Barta's bound for the Heisenberg model on a 15-site fragment of the square lattice

For 15 spins 1/2, H = Σ Sᵢ·Sⱼ over 20 bonds: 1–2, 2–3, 2–4, 3–5, 4–5, 4–7, 5–6, 5–8, 6–9, 7–8, 7–10, 8–9, 8–11, 9–12, 10–11, 10–14, 11–12, 11–15, 13–14, 14–15. Bound the lowest energy E with total Sᶻ = 3/2, and the step from E to the lowest energy with Sᶻ = 5/2.

Bounds are rounded outwards (lower ones down, upper ones up) unless marked “about”. Errors and the step's range come from the printed bounds.

Rotating the sublattice {2,5,7,9,11,14} by π about z (Marshall) makes every exchange element −1/2, so E ≥ min Hψ/ψ for any ψ > 0 on the 5005 configurations with 6 spins down. By Lieb–Mattis the ground state has spin (9 − 6)/2 = 3/2, so E is its energy. If a counts antiparallel bonds, ψ = 1 has Hψ/ψ = 5 − a. As a is at most 20 and averages 20×2×6×9/(15×14) = 72/7, −15 ≤ E ≤ −5.285.

Take ψ = tᵃ with t = 1.29. Exchanging an antiparallel bond's spins adds −½t^(the change in a) to the diagonal energy. The worst configuration at each a:
a | configurations | down spins of the worst | Hψ/ψ
20 | 1 | {2,5,7,9,11,14} | −5 − ½(2t⁻² + 4t⁻³ + 8t⁻⁴ + 4t⁻⁵ + 2t⁻⁶) ≥ −8.754
18 | 2 | {2,5,7,9,11,13} | −4 − ½(t² + 3t⁻² + 4t⁻³ + 5t⁻⁴ + 3t⁻⁵ + 2t⁻⁶) ≥ −8.205
17 | 4 | {2,5,6,7,11,14} | −3.5 − ½(t³ + 5t⁻² + 4t⁻³ + 6t⁻⁴ + t⁻⁵) ≥ −8.231
16 | 31 | {2,4,5,9,11,14} | −3 − ½(t⁴ + 1 + t⁻¹ + 5t⁻² + 5t⁻³ + 3t⁻⁴) ≥ −8.481
15 | 90 | {2,5,8,9,11,14} | −2.5 − ½(t⁵ + 4t⁻¹ + 8t⁻² + 2t⁻³) ≥ −8.707
14 | 163 | {2,5,7,8,9,14} | −2 − ½(t⁶ + t + 1 + 2t⁻¹ + 6t⁻² + 2t⁻³ + t⁻⁴) ≥ −8.674
13 | 381 | {2,3,8,9,11,14} | −1.5 − ½(t³ + 3t² + t + 1 + 2t⁻¹ + 4t⁻² + t⁻³) ≥ −8.425
12 | 637 | {2,7,8,9,11,13} | −1 − ½(t⁶ + t² + t + 3 + 3t⁻¹ + 3t⁻²) ≥ −8.346
11 | 936 | {2,6,7,9,10,14} | −0.5 − ½(t⁵ + t⁴ + 4t + 2 + t⁻¹ + 2t⁻²) ≥ −8.240
10 | 1022 | {2,4,7,9,10,14} | −½(2t⁵ + t³ + 2t + 2 + 3t⁻¹) ≥ −8.099
9 | 812 | {1,3,5,8,11,15} | 0.5 − ½(5t³ + 2t² + t + 1) ≥ −7.676
8 | 519 | {1,7…11} | 1 − ½(t⁶ + 2t⁴ + 2t² + t + 1 + t⁻¹) ≥ −7.271
7 | 262 | {4,5,7,8,10,11} | 1.5 − ½(t⁵ + 2t⁴ + 4t²) ≥ −6.384
6 | 105 | {1,2,4,7,10,14} | 2 − ½(3t⁵ + t³ + t + 1) ≥ −5.577
5 | 33 | {4…9} | 2.5 − ½(t⁶ + 3t⁴ + t³) ≥ −5.032
4 | 5 | {1,2,3,13,14,15} | 3 − ½(4t⁴) ≥ −2.539
3 | 2 | {1…6} | 3.5 − ½(t⁶ + t⁴ + t³) ≥ −1.263
So E ≥ −8.754. Raising t worsens the row a = 15, and lowering it a = 20. Numerically, those values of a hold 13% and 22% of the true state's weight.

For comparison, H is the sum of the stars of 3 and 4 bonds around {2,5,7,9,11,14}, with the minima −(3 + 2)/4 and −(4 + 2)/4, so E ≥ −4×1.25 − 2×1.5 = −8.

The eigenvector certifies −7.54397 ≤ E ≤ −7.54396. Barta's and Rayleigh's bounds, each optimized, with parameters counted after symmetry and errors relative to that upper end:
  tᵃ (1 parameter): −8.711 (15%) and −6.948 (7.9%)
  a factor per bond and site (19 parameters, 0.2 s): −7.992 (5.9%) and −7.267 (3.7%)
  + pairs at distance 2 (35 parameters, 0.3 s): −7.896 (4.7%) and −7.432 (1.5%)
  + all pairs (56 parameters, 1 s): −7.789 (3.2%) and −7.485 (0.78%)
Rayleigh's best t is about 1.480, and at its unrounded value Barta's bound is about −12.8.

With 5 spins down, such functions give [−6.776, −6.466]. So by them alone the step lies between −6.776 + 7.485 = 0.709 and −6.466 + 7.789 = 1.323. That sector's eigenvector certifies [−6.48707, −6.48706], and the two eigenvectors narrow the difference to [1.05689, 1.05691].